Local energies for a lattice exciton on a graph of six sites and 14 bonds

The bonds ⟨ij⟩ are 1–2, 1–3, 1–4, 1–5, 2–3, 2–4, 2–5, 2–6, 3–4, 3–5, 3–6, 4–5, 4–6, 5–6. An electron hops with amplitude −t and a hole with −t′. They have energy U on the same site and V on bonded sites. Enclose the lowest eigenvalue E₀ for
  (a) t = 1; t′ = 3; U = −4; V = −2
  (b) t = 2; t′ = 3; U = −4; V = 0
  (c) t = 2 on 2–3, 2–4, 2–5, 3–4, 3–5, 4–5 and 3 elsewhere; t′ = 3; U = −8; V = −2

Bounds are rounded outwards (lower ones down, upper ones up). Percentages come from the rounded numbers as printed.

(a) Let ψ depend on the particles' sites, in the order named. No off-diagonal element is positive, so by Perron–Frobenius some ground state is nonnegative and has every symmetry. Up to the site permutations (2 3 4 5), (1 6) and (2 3), the amplitudes (with their weights) are ψ₁ on [1,1] (2), ψ₂ on [1,2] (8), ψ₃ on [1,6] (2), ψ₄ on [2,1] (8), ψ₅ on [2,2] (4), ψ₆ on [2,3] (12). The weight w counts the configurations that share an amplitude. H is symmetric for the squared norm Σ wψ², and ⟨H⟩ = Σ wψ(Hψ)/Σ wψ². On the amplitudes, H acts as
  (Hψ)₁ = −4ψ₁ − 12ψ₂ − 4ψ₄
  (Hψ)₂ = −3ψ₁ − 11ψ₂ − 3ψ₃ − ψ₅ − 3ψ₆
  (Hψ)₃ = −12ψ₂ − 4ψ₄
  (Hψ)₄ = −ψ₁ − ψ₃ − 5ψ₄ − 3ψ₅ − 9ψ₆
  (Hψ)₅ = −2ψ₂ − 6ψ₄ − 4ψ₅ − 12ψ₆
  (Hψ)₆ = −2ψ₂ − 6ψ₄ − 4ψ₅ − 10ψ₆
The row sums are −20, −21, −16, −19, −24, −22, so E₀ ≥ −24 (Gershgorin).

For any positive ψ, the lowest level is a weighted average of the entry-by-entry ratios Hψ/ψ, as the overlap of ψ with that nonnegative ground state shows. So the least ratio is a lower bound (Barta), while ⟨H⟩ is an upper bound. ψ = (4, 4, 3, 4, 5, 5) gives Hψ = (−80, −85, −64, −87, −112, −102), with ratios of about −20, −21.25, −21.33, −21.75, −22.4, −20.4. The least gives E₀ ≥ −112/5 = −22.4, and ⟨H⟩ = (−640 − 2720 − 384 − 2784 − 2240 − 6120)/(32 + 128 + 18 + 128 + 100 + 300) = −7444/353 ≤ −21.0878.

ψ = (13, 13, 10, 14, 18, 16) gives Hψ = (−264, −278, −212, −291, −374, −342), with ratios of about −20.31, −21.38, −21.2, −20.79, −20.78, −21.375. The least gives E₀ ≥ −278/13 ≥ −21.3847, and ⟨H⟩ = (−6864 − 28912 − 4240 − 32592 − 26928 − 65664)/(338 + 1352 + 200 + 1568 + 1296 + 3072) ≤ −21.1091.

ψ = (57, 60, 46, 62, 80, 73) gives Hψ = (−1196, −1268, −968, −1310, −1688, −1542), with ratios of about −20.98, −21.13, −21.04, −21.13, −21.1, −21.12. The least gives E₀ ≥ −317/15 ≥ −21.1334, and ⟨H⟩ = (−136344 − 608640 − 89056 − 649760 − 540160 − 1350792)/(6498 + 28800 + 4232 + 30752 + 25600 + 63948) ≤ −21.1146.

Hence −21.1334 ≤ E₀ ≤ −21.1146, a gap of 0.11% of the trial energy's depth below the best unsymmetrized configuration (at −4). Numerically (uncertified) E₀ ≈ −21.1147, so the lower bound has over 99% of the slack.

(b) Now
  (Hψ)₁ = −4ψ₁ − 12ψ₂ − 8ψ₄
  (Hψ)₂ = −3ψ₁ − 9ψ₂ − 3ψ₃ − 2ψ₅ − 6ψ₆
  (Hψ)₃ = −12ψ₂ − 8ψ₄
  (Hψ)₄ = −2ψ₁ − 2ψ₃ − 6ψ₄ − 3ψ₅ − 9ψ₆
  (Hψ)₅ = −4ψ₂ − 6ψ₄ − 4ψ₅ − 15ψ₆
  (Hψ)₆ = −4ψ₂ − 6ψ₄ − 5ψ₅ − 10ψ₆
The row sums are −24, −23, −20, −22, −29, −25, so E₀ ≥ −29.

ψ = (4, 4, 4, 4, 6, 5) gives Hψ = (−96, −102, −80, −103, −139, −120), with ratios of about −24, −25.5, −20, −25.75, −23.17, −24. The least gives E₀ ≥ −103/4 = −25.75, and ⟨H⟩ = (−768 − 3264 − 640 − 3296 − 3336 − 7200)/(32 + 128 + 32 + 128 + 144 + 300) = −4626/191 ≤ −24.2198.

ψ = (11, 11, 9, 11, 15, 13) gives Hψ = (−264, −267, −220, −268, −365, −315), with ratios of about −24, −24.27, −24.44, −24.36, −24.33, −24.23. The least gives E₀ ≥ −220/9 ≥ −24.4445, and ⟨H⟩ = (−5808 − 23496 − 3960 − 23584 − 21900 − 49140)/(242 + 968 + 162 + 968 + 900 + 2028) ≤ −24.2763.

ψ = (62, 63, 52, 63, 86, 74) gives Hψ = (−1508, −1525, −1260, −1530, −2084, −1800), with ratios of about −24.32, −24.21, −24.23, −24.29, −24.23, −24.32. The least gives E₀ ≥ −900/37 ≥ −24.3244, and ⟨H⟩ = (−186992 − 768600 − 131040 − 771120 − 716896 − 1598400)/(7688 + 31752 + 5408 + 31752 + 29584 + 65712) ≤ −24.2765.

Hence −24.3244 ≤ E₀ ≤ −24.2765, a gap of 0.24% of the trial energy's depth below the best unsymmetrized configuration (at −4). Numerically E₀ ≈ −24.2767, so the lower bound has over 99% of the slack.

(c) Now
  (Hψ)₁ = −8ψ₁ − 12ψ₂ − 12ψ₄
  (Hψ)₂ = −3ψ₁ − 11ψ₂ − 3ψ₃ − 3ψ₅ − 9ψ₆
  (Hψ)₃ = −12ψ₂ − 12ψ₄
  (Hψ)₄ = −3ψ₁ − 3ψ₃ − 8ψ₄ − 3ψ₅ − 9ψ₆
  (Hψ)₅ = −6ψ₂ − 6ψ₄ − 8ψ₅ − 15ψ₆
  (Hψ)₆ = −6ψ₂ − 6ψ₄ − 5ψ₅ − 12ψ₆
The row sums are −32, −29, −24, −26, −35, −29, so E₀ ≥ −35.

ψ = (5, 4, 4, 4, 5, 4) gives Hψ = (−136, −122, −96, −110, −148, −121), with ratios −27.2, −30.5, −24, −27.5, −29.6, −30.25. The least gives E₀ ≥ −61/2 = −30.5, and ⟨H⟩ = (−1360 − 3904 − 768 − 3520 − 2960 − 5808)/(50 + 128 + 32 + 128 + 100 + 192) = −1832/63 ≤ −29.0793.

ψ = (17, 16, 13, 14, 20, 16) gives Hψ = (−496, −470, −360, −406, −580, −472), with ratios of about −29.18, −29.375, −27.69, −29, −29, −29.5. The least gives E₀ ≥ −59/2 = −29.5, and ⟨H⟩ = (−16864 − 60160 − 9360 − 45472 − 46400 − 90624)/(578 + 2048 + 338 + 1568 + 1600 + 3072) ≤ −29.2133.

ψ = (37, 35, 27, 30, 43, 35) gives Hψ = (−1076, −1021, −780, −876, −1259, −1025), with ratios of about −29.08, −29.17, −28.89, −29.2, −29.28, −29.29. The least gives E₀ ≥ −205/7 ≥ −29.2858, and ⟨H⟩ = (−79624 − 285880 − 42120 − 210240 − 216548 − 430500)/(2738 + 9800 + 1458 + 7200 + 7396 + 14700) ≤ −29.2181.

Hence −29.2858 ≤ E₀ ≤ −29.2181, a gap of 0.32% of the trial energy's depth below the best unsymmetrized configuration (at −8). Numerically E₀ ≈ −29.2185, so the lower bound has over 99% of the slack.